The transverse-field Ising model on a 6-site fragment of the triangular lattice, at Γ = 4

With Pauli matrices on 6 sites, H = C − Γ Σ Xᵢ and C = Σ J ZᵢZⱼ over 7 bonds:
J = −1 on 1–2, 1–3, 1–4, 2–4, 3–4, 4–5, 5–6
Bound the lowest energy E₀.

Bounds are rounded outwards (lower ones down, upper ones up), and the values g(b) are rounded down before they are summed. Errors come from the printed bounds.

C is least, −7, in 2 configurations, such as all up. So −7 − 6×4 = −31 ≤ E₀ ≤ −24, the energy with every X = 1. Give each site half of its bonds' energy, of size at most ½Σ|J|. Xᵢ anticommutes with that, so E₀ ≥ −√(4² + 0.5²) − 3×√(4² + 1²) − √(4² + 1.5²) − √(4² + 2²) ≥ −25.145.

No off-diagonal element is positive, so E₀ ≥ min Hψ/ψ over configurations, for any ψ > 0 (Barta). Take ψ = r^(C/2) with r = 0.88. If flipping site i raises C by 2bᵢ, then Hψ/ψ = Σ g(bᵢ) with g(b) = −b/2 − 4×0.88ᵇ, which is at least −4.399 at b = 4, −4.226 at 3, −4.098 at 2, −4.02 at 1, −4 at 0, −4.046 at −1, −4.166 at −2, −4.37 at −3, −4.671 at −4. The worst configuration at each value of C:
C | configurations | down spins of the worst | Hψ/ψ
−7 | 2 | {} | g(4) + g(3) + 3g(2) + g(1) ≥ −24.939
−5 | 4 | {1…5} | g(4) + g(3) + 2g(2) + g(0) + g(−1) ≥ −24.867
−3 | 6 | {5} | g(3) + 3g(2) + g(−1) + g(−2) ≥ −24.732
−1 | 16 | {1} | 2g(2) + g(1) + 2g(0) + g(−3) ≥ −24.586
1 | 22 | {4} | 2g(1) + 3g(0) + g(−4) ≥ −24.711
3 | 12 | {1,2,3,5} | g(1) + 2g(0) + g(−1) + g(−2) + g(−4) ≥ −24.903
5 | 2 | {2,3,5} | 2g(−1) + 4g(−2) ≥ −24.756
So Barta's bound is E₀ ≥ −24.939.

The eigenvector certifies −24.49383 ≤ E₀ ≤ −24.49382. It has mean X ≈ 0.98, and weight ≈ 0.077 on the 2 minima of C. Optimized Barta and Rayleigh bounds, with sizes counted after symmetry, and errors from that upper end relative to the 0.49382 that it gains below −24:
  log ψ ∝ C (1 parameter): −24.919 (86%) and −24.4906 (0.65%)
  a weight per bond (5 parameters): −24.814 (65%) and −24.4912 (0.53%)
  + ZᵢZⱼ at distance 2 (9 parameters): −24.535 (8.3%) and −24.49378 (<0.01%)
  + all ZᵢZⱼ (11 parameters): −24.523 (5.9%) and −24.49380 (<0.01%)
  + any function of each bᵢ (14 parameters): −24.4961 (0.46%) and −24.49382 (<0.01%)
Minimizing ⟨H⟩ subject only to ⟨O†O⟩ ≥ 0 needs no enumeration. It gives −24.5026 (1.8%; 38 moments) with O spanned by 1 and single Paulis, −24.5026 (1.8%; 60 moments) with bond ZZ too and −24.49383 (<0.01%; 217 moments, 0.1 s) with all bond strings.

The two simple lower bounds at other fields, each retuned:
Γ | anticommutation ≥ | r | Barta ≥ | E₀ ≤
0.25 | −7.19 | 0.43 | −7.28 | −7.09
1 | −9.40 | 0.646 | −9.35 | −8.60
3 | −19.49 | 0.843 | −19.25 | −18.68
10 | −60.48 | 0.9504 | −60.36 | −60.18